A moment hierarchy for spins 1 on a polyhedron of 20 triangles and 6 quadrilaterals

All 18 sites have spin s = 1. H = Σ J Sᵢ·Sⱼ over 42 bonds:
J = 1 on the path 1–2–…–18, 1–3, 1–6, 1–11, 2–4, 2–11, 3–6, 4–9, 4–10, 5–7, 5–8, 5–9, 6–12, 7–12, 7–14, 8–15, 8–16, 9–18, 10–13, 10–18, 11–13, 12–14, 13–18, 14–17, 15–17, 16–18
It has 3.9×10⁸ states and 12 site symmetries. Enclose its ground-state energy E₀.

Bounds are rounded outwards (lower ones down, upper ones up). Gaps and percentages come from the printed bounds.

Luttinger–Tisza. As a matrix, J + diag(μ) ⪰ 0 for μ = 1.51 on {1,2,3,15,16,17}, 3.15 on {4,6,8,11,14,18} and 2.51 on {5,7,9,10,12,13}. Then H + ½Σ μSᵢ² is a sum of squares, and E₀ ≥ −½Σ μ s(s+1) = −½(6×1.51×2 + 6×3.15×2 + 6×2.51×2) ≥ −43.020. With s² instead, unentangled states have ⟨H⟩ ≥ −21.510.

Or split H into solvable pieces and their symmetry images, and add up the minima. S(A) sums the spins on the sites A:
  0.5 S(1,2,11)² ≥ 0; likewise S(1,3,6)², S(2,3,4)², S(8,15,16)², S(14,15,17)² and S(16,17,18)²
  0.5 S₄·S(5,10) ≥ −0.5×1×(2 + 1) = −1.5; likewise S₆·S(5,12), S₈·S(7,9), S₁₁·S(10,12), S₁₄·S(7,13) and S₁₈·S(9,13)
  0.25 S(4,5,9)² ≥ 0 [12 images]
Pairs in several pieces get their full J: 2×0.5 = 1 on 4–5, 4–9, 5–7 (and pairs equivalent by symmetry). Subtract the squares' s(s+1) terms, 18×2 = 36. So E₀ ≥ −6×1.5 − 36 = −45. Luttinger–Tisza's optimum would make 0.5 S₄·S(5,10) ≈ −1.63, below its minimum.

Singlets on 1–11, 2–3, 4–5, 6–12, 7–14, 8–16, 9–18, 10–13, 15–17 give E₀ ≤ −9×2 = −18.

Matrix-product states of spin 0 keeping 10, 30, 100 and 300 multiplets (31 s) certify E₀ ≤ −28.263, −28.548, −28.620 and −28.654. From below, minimize ⟨H⟩ over moments that obey ⟨O†O⟩ ≥ 0 for O in a growing span of operators, and two commutator conditions that any ground state meets. Quadratics are Sᵢ·Sⱼ, Sᵢ×Sⱼ and the symmetric traceless tensors SᵢᵃSⱼᵇ (also with i = j). Gaps are relative to the best trial energy, −28.654:
  the identity and the 18 spins, which is Luttinger–Tisza with the best μ (21 moments, <0.1 s): E₀ ≥ −42.858, gap 50%
  + quadratics on the 42 bonds (312 moments, 0.3 s): E₀ ≥ −31.222, gap 9.0%
  + quadratics on 108 pairs within distance 2 (989 moments, 3 s): E₀ ≥ −30.748, gap 7.3%
  + quadratics on all 153 pairs (1116 moments, 5 s): E₀ ≥ −30.621, gap 6.9%
  + ⟨[H, Sᵢ·Sⱼ×Sₖ]⟩ = 0 (1116 moments, 5 s): E₀ ≥ −30.583, gap 6.7%
  + ⟨[O†, [H, O]]⟩ ≥ 0 (1116 moments, 16 s): E₀ ≥ −30.358, gap 5.9%
So −1.6866 ≤ E₀/18 ≤ −1.5918. Entanglement gains at least −21.51 + 28.654 = 7.144, and the enclosure's width, 1.704, is 24% of that.

The quadratics gain 12.237 in reaching −30.621. That bound falls to −32.063 (12% of the gain lost) without Sᵢ·Sⱼ, falls to −37.329 (55% of the gain lost) without Sᵢ×Sⱼ and falls to −30.677 (under 1% of the gain lost) without the tensors.

Uncertified mean ⟨Sᵢ·Sⱼ⟩ in the last relaxation (trial state in brackets), for 78 of the 153 pairs:
  distance 1: −0.533 (−0.281) on 6 pairs like 1–2, −0.847 (−0.903) on 12 pairs like 1–6, −0.993 (−1.024) on 12 pairs like 4–5, −0.034 (0.333) on 6 pairs like 4–9, −0.814 (−0.973) on 6 pairs like 5–7
  distance 2: 0.289 (−0.034) on 6 pairs like 1–4, 0.188 (0.362) on 12 pairs like 1–5
  distance 3: 0.100 (0.187) on 12 pairs like 1–8
  distance 4: 0.266 (0.030) on 6 pairs like 1–15
The pieces' gap of 57% arises as the trial state's unrounded correlations give 0.5 S(1,2,11)² ≈ 0.91 against 0, 0.5 S₄·S(5,10) ≈ −1.02 against −1.5 and 0.25 S(4,5,9)² ≈ 0.67 against 0.

With ⟨H⟩ at most the trial energy, quadratics and commutators certify that in any ground state ⟨Sᵢ·Sⱼ⟩, averaged over the 6 pairs like 4–9, is in [−1.131, 0.741], which leaves its sign open. Likewise S(S+1) ≤ 13.8, so the total spin is at most 3.